The 2sσ level of FB¹³⁺ at R = 1 bohr

An electron in ℝ³ has H = −½Δ − 9/r_A − 5/r_B in atomic units, with A and B fixed 1 apart. In ξ = r_A+r_B and η = r_B−r_A, 2sσ has axial angular momentum m = 0, one node in ξ and no node in η. We enclose the 2sσ eigenvalue E.

Bounds are rounded outwards (lower ones down, upper ones up). Gaps and percentages come from the printed numbers, unless stated otherwise.

At R = 0 the level is the 2s state of charge 14, at −49/2. At large R, 2sσ becomes A's n = 2 parabolic state with n₁ = 1, n₂ = 0, at −81/8.

With E = −2p², 2r_Ar_B(H−E) splits into
X = −∂(ξ²−1)∂ + p²(ξ²−1) − 14ξ on ξ > 1 and Y = −∂(1−η²)∂ + p²(1−η²) − 4η on |η| < 1.
Let α be X's second eigenvalue, and β Y's lowest. Both grow with p, and they cancel at the p of 2sσ. So any p and λ with α ≥ λ ≥ −β prove E ≥ −2p², and the reverse inequalities prove the reverse.

For a lower bound take p = 2.64 and λ = −1, and put ν = 14/2p = 175/66 and x = 5.28(ξ−1). Expand in Laguerre functions, f = e^(−x/2) Σ cₖLₖ(x). X is the diagonal 10.56(k+1/2) − ν(ν−1) − 14, plus D†D with D = x d/dx + x/2 − 109/66. D†D is a sum of squares that link neighbouring k. Dropping the squares that reach k ≥ 3 can only lower X + 1. It leaves a diagonal tail ≥ 19.5 and this form, exact in the proof and rounded here:
−12.10c₀² − 1.539c₁² + 9.021c₂² + (1.652c₀ + c₁)² + (0.6515c₁ + 2c₂)².
Gaussian elimination, here and below on the exact form, gives the pivots −9.37 (c₀), 0.176 (c₁), 3.40 (c₂). Each negative one counts an eigenvalue under λ, and with one negative pivot, α ≥ −1.

On series Σ (2l+1)uₗPₗ(η) of Legendre polynomials, Y − 1 has the form Σ [(2l+1)(l²+l−5)uₗ² + 4(l+1)(uₗ−uₗ₊₁)² + 6.9696(l+1)(l+2)(uₗ−uₗ₊₂)²/(2l+3)]. Dropping the squares that reach l ≥ 6 leaves a tail ≥ 37 and this symmetric 6×6 band matrix:
l | diagonal | to l+1 | to l+2 | pivot
0 | 3.646 | −4 | −4.646 | 3.65
1 | 11.36 | −8 | −8.364 | 6.98
2 | 41.59 | −12 | −11.95 | 11.1
3 | 100.9 | −16 | −15.49 | 21.6
4 | 182.9 | −20 | – | 72.6
5 | 310.5 | – | – | 261
With no negative pivot, β ≥ 1 and E ≥ −2(2.64)² ≥ −13.94.

For an upper bound keep every square, but set the coefficients with k ≥ 3 or l ≥ 6 to zero, which can only raise α and β. At p = 2.63, λ = −1.03 and ν = 700/263, X + 1.03 gives
−12.13c₀² − 1.613c₁² + 8.907c₂² + (1.662c₀ + c₁)² + (0.6616c₁ + 2c₂)² + (−0.3384c₂)²,
with pivots −9.37 (c₀), 0.120 (c₁), −1.59 (c₂), so α < −1.03. Y − 1.03 gives Σ [(2l+1)(l²+l−5.03)uₗ² + 4(l+1)(uₗ−uₗ₊₁)² + 6.9169(l+1)(l+2)(uₗ−uₗ₊₂)²/(2l+3)], which is about −0.63 at (u₀, u₁, u₂, u₃, u₄, u₅) = (31, 19, 8, 3, 1, 0). So β < 1.03 and E < −13.83.

Keeping N Laguerre and L Legendre terms, and tuning p, gives these bounds on E. The spreads are the distances between the two bounds on α, and on β, at the true p.
N | L | α spread | β spread | lower | upper | gap/(−E) | time
0 | 0 | – | – | −22.8 | none | – | 7 ms
3 | 2 | 0.001 | 5 | −18.9 | −12.6 | 45% | 10 ms
3 | 4 | 0.001 | 0.5 | −14.38 | −13.82 | 4.0% | 9 ms
3 | 6 | 0.001 | 0.005 | −13.8703 | −13.8643 | 0.043% | 9 ms
4 | 8 | 2×10⁻⁵ | 1×10⁻⁵ | −13.864910 | −13.864877 | 0.00024% | 8 ms
5 | 10 | 8×10⁻⁷ | 8×10⁻⁹ | −13.86488485 | −13.86488406 | 5.7×10⁻⁶% | 8 ms
The first row, with no squares, solves 6p + 7/p − 49/p² = 18. With long cuts but one whole group of squares omitted, the bound is −17.4 without p²(1−η²) (25% too low), −15.4 without D†D (11% too low) and −15.1 without 4(1−η) (8.9% too low).

Uncertified, the eigenfunctions of X and Y for 2sσ have ⟨ξ⟩ = 1.571, ⟨ξ²⟩ = 2.701, ⟨η⟩ = 0.797 and ⟨η²⟩ = 0.678. So ⟨1/r_A⟩ = 2(1.571 + 0.797)/(2.701 − 0.678) = 2.34, ⟨1/r_B⟩ = 2(1.571 − 0.797)/(2.701 − 0.678) = 0.765. Their unrounded values give ⟨−½Δ⟩ = 11.0 and, by the virial theorem, dE/dR = 2.8.

Changing the number of ξ nodes from 1, cuts that reach a gap of 0.01% before rounding give:
level | ξ, η nodes | p | N | L | E
1sσ | 0, 0 | 4.8 | 2 | 9 | [−45.512, −45.509]
2sσ | 1, 0 | 2.6 | 4 | 7 | [−13.866, −13.864]
3sσ | 2, 0 | 1.9 | 5 | 6 | [−7.0766, −7.0763]
4sσ | 3, 0 | 1.5 | 6 | 6 | [−4.3491, −4.3489]
5sσ | 4, 0 | 1.2 | 9 | 5 | [−2.9544, −2.9541]
Written as −196/(2(n−δ)²), their midpoints have the quantum defects δ ≈ −0.467, −0.659, −0.721, −0.747 and −0.760.